Eight impenetrable particles of unequal masses

Point particles of masses 1, 3, 2, 4, 1, 1, 1 and 6 keep that order in a hard box of length 1. H = −Σ(1/mᵢ)∂ᵢ², and ψ vanishes at every contact, so this is a billiard in an 8-simplex. Bound its ground energy E, in units of π².

Bounds are rounded outwards (lower ones down, upper ones up). Percentages come from the printed bounds.

Equal masses m are free fermions with E = 204/m, and adding mass lowers E, so 34 ≤ E ≤ 204.

Let s₀, …, s₈ be the gaps. Their product φ is positive, and its local energy Hφ/φ, whose minimum is a lower bound (Barta), is 2/(s₀s₁) + 2/(3s₁s₂) + 1/(s₂s₃) + 1/(2s₃s₄) + 2/(s₄s₅) + 2/(s₅s₆) + 2/(s₆s₇) + 1/(3s₇s₈). Apply AM–GM with the weights (8, 3, 5, 2, 7, 5, 6, 3)/39. The resulting monomial is least at s = (8, 11, 8, 7, 9, 12, 11, 9, 3)/78, so π²E ≥ 8×39³/(3³·5⁵·6⁶·7¹⁴·8²⁶·9²¹·10⁵·11²²·12¹²·18³)^(1/39), or E ≥ 74.54.

Dropping the kinetic energy of every (k + 1)-th particle turns it into a wall that may stand anywhere. A block between walls costs e/length², and by Hölder the blocks together cost at least (Σ∛e)³. Unequal blocks are triangles and tetrahedra, certified by finite elements. Their e and all cube roots are rounded down.

k | frozen particles | blocks' masses and e | cost
1 | 1, 3, 5, 7 | (3) 1/3; (4) 1/4; (1) 1; (6) 1/6 | (0.693 + 0.629 + 1 + 0.550)³ ≥ 23.68
1 | 2, 4, 6, 8 | (1) 1; (2) 1/2; (1) 1; (1) 1 | (1 + 0.793 + 1 + 1)³ ≥ 54.56
2 | 1, 4, 7 | (3, 2) 2.062; (1, 1) 5; (6) 1/6 | (1.272 + 1.709 + 0.550)³ ≥ 44.02
2 | 2, 5, 8 | (1) 1; (2, 4) 1.821; (1, 1) 5 | (1 + 1.221 + 1.709)³ ≥ 60.69
2 | 3, 6 | (1, 3) 3.111; (4, 1) 2.812; (1, 6) 2.475 | (1.459 + 1.411 + 1.352)³ ≥ 75.25
3 | 1, 5 | (3, 2, 4) 4.873; (1, 1, 6) 8.718 | (1.695 + 2.058)³ ≥ 52.86
3 | 2, 6 | (1) 1; (2, 4, 1) 7.895; (1, 6) 2.475 | (1 + 1.991 + 1.352)³ ≥ 81.91
3 | 3, 7 | (1, 3) 3.111; (4, 1, 1) 9.474; (6) 1/6 | (1.459 + 2.115 + 0.550)³ ≥ 70.13
3 | 4, 8 | (1, 3, 2) 8.346; (1, 1, 1) 14 | (2.028 + 2.410)³ ≥ 87.41

Each particle moves in k of its k + 1 rows, so E ≥ 23.68 + 54.56 ≥ 78.24, E ≥ (44.02 + 60.69 + 75.25)/2 ≥ 89.98 and E ≥ (52.86 + 81.91 + 70.13 + 87.41)/3 ≥ 97.43. From above, try Πsᵃ, with a power a for each gap.

gap | adjacent Σ1/m | a | Σ(1/m)/(2a − 1) | mean s
s₀ | 1 | 3/2 | 1/2 | 4/35 = 0.114
s₁ | 1 + 1/3 = 4/3 | 3/2 | 2/3 | 4/35 = 0.114
s₂ | 1/3 + 1/2 = 5/6 | 5/4 | 5/9 | 3.5/35 = 0.100
s₃ | 1/2 + 1/4 = 3/4 | 5/4 | 1/2 | 3.5/35 = 0.100
s₄ | 1/4 + 1 = 5/4 | 3/2 | 5/8 | 4/35 = 0.114
s₅ | 1 + 1 = 2 | 7/4 | 4/5 | 4.5/35 = 0.129
s₆ | 1 + 1 = 2 | 7/4 | 4/5 | 4.5/35 = 0.129
s₇ | 1 + 1/6 = 7/6 | 3/2 | 7/12 | 4/35 = 0.114
s₈ | 1/6 | 1 | 1/6 | 3/35 = 0.086

With Σ(2a + 1) = 35 and the fourth column's sum, Dirichlet's integral gives π²E ≤ 34×33×(1871/360)/4. A polynomial factor improves on it:

degree | terms | E ≤ | excess over 97.43 | time
0 | 1 | 147.8 | 52% | 7 ms
1 | 9 | 143.5 | 47% | 7 ms
2 | 45 | 133.5 | 37% | 10 ms
3 | 165 | 130.1 | 34% | 50 ms

So 97.43 ≤ E ≤ 130.1, where the lower bound is that of k = 3. The last trial state has the mean gaps (0.107, 0.118, 0.102, 0.099, 0.118, 0.138, 0.138, 0.115, 0.065).